The one-dimensional soft-Coulomb model of [H–He–H]²⁺

Two electrons on a continuous line repel by w(r) = 1/√(r² + 0.25), in atomic units. Fixed nuclei of charges 1, 2 and 1 at x = −3.5, 0.5 and 3.5 attract each with v(x) = −1/√((x + 3.5)² + 0.25) − 2/√((x − 0.5)² + 0.25) − 1/√((x − 3.5)² + 0.25). E is the lowest singlet. Nuclear repulsion is not included.

Bounds, including those on v, orbital energies and Onsager's cost, are rounded outwards (lower ones down, upper ones up). Gaps and the percentage recovered come from the printed numbers.

Cutting the line at ±8 with Neumann conditions can only lower E, and v ≥ −0.574 outside. With one or two electrons out there, their repulsion dropped and the rest bounded as below, the energy is at least −3.274 − 0.574 = −3.848 or −2 × 0.574 = −1.148. So a lower bound for |x| < 8 holds on the whole line, up to −3.848.

At the nuclei, v(−3.5) = −2 − 2/√16.25 − 1/√49.25 = −2.639, v(0.5) = −1/√16.25 − 4 − 1/√9.25 = −4.577 and v(3.5) = −1/√49.25 − 2/√9.25 − 2 = −2.800. Inside the cuts, orbitals 1 to 5 have energies of at least −3.274, −2.076, −1.865, −1.606, −1.116. Dropping w gives E ≥ −2 × 3.274 = −6.548.

Onsager: w is positive definite, so the two electrons with countercharges 0.1, 1.2 and 0.3 at −3.5, 0.5 and 3.5 have energy ≥ 0, self-terms included. In place of their repulsion, v becomes −0.9/√((x + 3.5)² + 0.25) − 0.8/√((x − 0.5)² + 0.25) − 0.7/√((x − 3.5)² + 0.25), at a cost of ½(2 + 0.1² + 1.2² + 0.3²)w(0) + 0.36w(3) + 0.12w(4) + 0.03w(7) ≤ 3.693. The new levels inside the cuts give E ≥ −2 × 1.413 − 3.693 = −6.519, recovering 2% of w's effect (about 1.28).

A preliminary trial state gives E ≤ −5.26. Bazley's inequality w ≥ P[P(w + c)⁻¹P]⁻¹P − c holds for any projection P and shift c > 0. If P keeps the orbital products with energy under the cutoff −5.26 + c, all others stay at or above −5.26, and a finite matrix gives the bound. For the orbitals (1,1) alone, ⟨w⟩ ≈ 1.368 would become 1/0.5119 − 0.7 ≈ 1.254 at c = 0.7. The cutoff −4.56 keeps (1,1), (1,2), (1,3) and (1,4), where 1/(w + 0.7) ≈ [[0.512, −0.035, 0.024, −0.016], [−0.035, 0.854, −0.021, 0.141], [0.024, −0.021, 0.999, 0.096], [−0.016, 0.141, 0.096, 0.724]]. From unrounded entries and orbital energies, H becomes [[−5.286, 0.073, −0.048, 0.034], [0.073, −4.834, 0.047, −0.241], [−0.048, 0.047, −4.821, −0.145], [0.034, −0.241, −0.145, −4.131]], which gives −5.307. The best trial state's main configurations in the first eight orbitals have these uncertified weights.
orbitals | energy | in that matrix's lowest state | in the best trial state
(1,1) | −2 × 3.274 = −6.548 | 0.9515 | 0.9146
(1,2) | −3.274 − 2.076 = −5.350 | 0.0359 | 0.0491
(1,3) | −3.274 − 1.865 = −5.139 | 0.0096 | 0.0128
(1,5) | −3.274 − 1.116 = −4.390 | left out | 0.0078
(1,4) | −3.274 − 1.606 = −4.880 | 0.0030 | 0.0042
(2,4) | −2.076 − 1.606 = −3.682 | left out | 0.0022
(4,4) | −2 × 1.606 = −3.212 | left out | 0.0021
all others | – | under 0.0005 | 0.0072

Rayleigh–Ritz with walls at ±8 gives upper bounds, and gaps are relative to w's effect, 1.28.
c | cutoff | Neumann states | lower | upper | gap | time
0.7 | −4.56 | 4 | −5.307 | −5.220 | 6.8% | 30 ms
1.5 | −3.76 | 10 | −5.283 | −5.238 | 3.5% | 40 ms
3 | −2.26 | 30 | −5.272 | −5.258 | 1.1% | 40 ms
5 | −0.26 | 74 | −5.2683 | −5.2634 | 0.38% | 50 ms
10 | 4.74 | 182 | −5.26683 | −5.26595 | 0.069% | 80 ms
30 | 24.74 | 607 | −5.266566 | −5.266540 | 0.0020% | 0.46 s
At the fixed cutoff 4.74, c = 0.5 gives −5.27211, c = 5 gives −5.26752, c = 10 gives −5.26683 and c = 11 gives only the omitted states' 4.74 − 11 = −6.26. Altogether −5.266566 ≤ E ≤ −5.266540.

Moving the three nuclei gives:
spacings | nuclear repulsion | that plus E
3, 2 | 2w(2) + 2w(3) + w(5) = 1.8267 | [−4.06141, −4.06138]
3.5, 2.5 | 2w(2.5) + 2w(3.5) + w(6) = 1.5162 | [−4.00331, −4.00328]
4, 3 | 2w(3) + 2w(4) + w(7) = 1.29622899 | [−3.970338, −3.970311]
4.5, 3.5 | 2w(3.5) + 2w(4.5) + w(8) = 1.1322 | [−3.95733, −3.95721]
5.5, 4.5 | 2w(4.5) + 2w(5.5) + w(10) = 0.9037 | [−3.95818, −3.95787]